Barta bounds for the 4dδ level of SiF²²⁺ at R = 0.5

An electron in ℝ³ has H = −½Δ − 14/r_A − 9/r_B in atomic units, with A and B fixed 0.5 apart. With ξ = (r_A+r_B)/0.5 and η = (r_B−r_A)/0.5, 4dδ is ρ²e^(2iφ)f(ξ)g(η), in cylindrical ρ and φ, where f has one node and g has no node. We enclose its energy E without any integral.

Bounds are rounded outwards (lower ones down, upper ones up). Gaps come from the printed bounds.

For E = −8p², 2r_Ar_B(H−E) acts on fg as the sum of
X = −(ξ²−1)∂² − 6ξ∂ + p²(ξ²−1) − 11.5ξ and Y = −(1−η²)∂² + 6η∂ + p²(1−η²) − 2.5η.
X's second eigenvalue α and Y's lowest β grow with p and cancel at 4dδ, so α + β ≥ 0 at some p proves E ≥ −8p². Barta's inequality, applied between the nodes, keeps them within the ranges of Xf/f and Yg/g for trial functions with the right numbers of nodes. These ratios have poles unless Xf and Yg vanish at the nodes.

From below, take p = 1.334, t = (ξ−1)/(ξ+1) in [0,1), and f = (ξ+1)^(1.311) e^(−1.334ξ)h(t). Then Xf/f has the term (2.668×4.311 − 11.5)ξ ≥ 0.001748, and the rest is −7.4307 − 4.3407t − [t(1−t)²h″ + (3 − 4.714t − 3.622t²)h′]/h. Put h = (t−0.4706)exp(∫v dt) with v = ℓ + (t−0.4706)(−0.013), where ℓ ≈ 0.0779 has the least degree that makes Xf vanish at 0.4706. That makes the rest
−1.3080 − 0.0133t + 0.0256t² − 0.0197t³ + 0.0025t⁴ − 0.0002t⁵,
which runs from −1.3080 at t = 0 to −1.3131 at 1. Adding the ξ term's 0.001748, α ≥ −1.312.
Put g = exp(∫v dη) with v = 0.439 + 0.244η. Then Yg/g = 1.7796 − 2.5η − 1.7796η² − (1−η²)(0.4367 + 0.2142η + 0.0595η²) + 6η(0.439 + 0.244η)
= 1.3428 − 0.0802η + 0.0616η² + 0.2142η³ + 0.0595η⁴,
whose turning and end values are 1.3300 at η = −1, 1.3755 at −0.53, 1.3302 at 0.26 and 1.5980 at 1. So β ≥ 1.330, α + β ≥ 0.018, and E ≥ −8(1.334)² ≥ −14.237. Here and below, coefficients are shown rounded, but each step and value uses the exact ones.

From above, take p = 1.33, and f = (ξ+1)^(1.323) e^(−1.33ξ)h(t). Then Xf/f has the term (2.66×4.323 − 11.5)ξ ≤ −0.00082, and the rest is −7.4882 − 4.3963t − [t(1−t)²h″ + (3 − 4.674t − 3.646t²)h′]/h. Put h = (t−0.4724)exp(∫v dt) with v = ℓ + (t−0.4724)(−0.015), where ℓ ≈ 0.0823 has the least degree that makes Xf vanish at 0.4724. That makes the rest
−1.4058 + 0.0009t + 0.0199t² − 0.0233t³ + 0.0031t⁴ − 0.0002t⁵,
whose turning and end values are −1.4058 at t = 0, −1.4027 at 0.66 and −1.4054 at 1. Adding the ξ term's −0.00082, α ≤ −1.403.
Put g = exp(∫v dη) with v = 0.445 + 0.2η. Then Yg/g = 1.7689 − 2.5η − 1.7689η² − (1−η²)(0.3980 + 0.178η + 0.04η²) + 6η(0.445 + 0.2η)
= 1.3709 − 0.008η − 0.2109η² + 0.178η³ + 0.04η⁴,
whose turning and end values are 1.0300 at η = −1, 1.3709 at −0.02, 1.3324 at 0.68 and 1.3700 at 1. So β ≤ 1.371, α + β ≤ −0.032, and E ≤ −8(1.33)² ≤ −14.151.

At p = 1.334, α's floor −1.312 becomes −3.12 with the node 0.4706 at 0.4606, −2.39 with the node 0.4706 at 0.4806 and −1.315 without the coefficient −0.013. At p = 1.334, β's floor 1.330 becomes −1.04 without the coefficient 0.439 and −0.14 without the coefficient 0.244. Without (ξ+1)^(1.311), Xf/f would fall like −3.496ξ and give no bound.

Tuning p, the nodes and the polynomials in the two exponents, of the listed degrees in t and η, gives these bounds on E. It starts from a fit to the finite-difference results below. The slack is how far the floors lie under α and β at the true p.
degrees | lower | upper | gap/(−E) | slack under α, β | time
1, 0 | −18.0 | −13.1 | 35% | 0.005, 4 | 60 ms
1, 1 | −15.5 | −14.0 | 11% | 0.005, 1 | 60 ms
2, 2 | −14.218 | −14.178 | 0.28% | 0.0003, 0.03 | 70 ms
2, 3 | −14.1983 | −14.1954 | 0.020% | 0.0003, 0.0006 | 70 ms
3, 4 | −14.19774 | −14.19725 | 0.0035% | 2×10⁻⁶, 0.0003 | 80 ms
4, 6 | −14.1975204 | −14.1975152 | 3.7×10⁻⁵% | <10⁻⁶, 4×10⁻⁶ | 0.1 s

Finite differences, uncertified, give E ≈ −14.1975 and α = −β ≈ −1.351, with f vanishing at t ≈ 0.471. At degree 2, the best Yg/g touches its floor at −1.00 (weight 0.11) and 0.28 (weight 0.89), the weights being the Lagrange multipliers of the search for the highest floor. As a distribution these have ⟨η⟩ = 0.14 and ⟨η²⟩ = 0.18, against the true 0.13 and 0.16.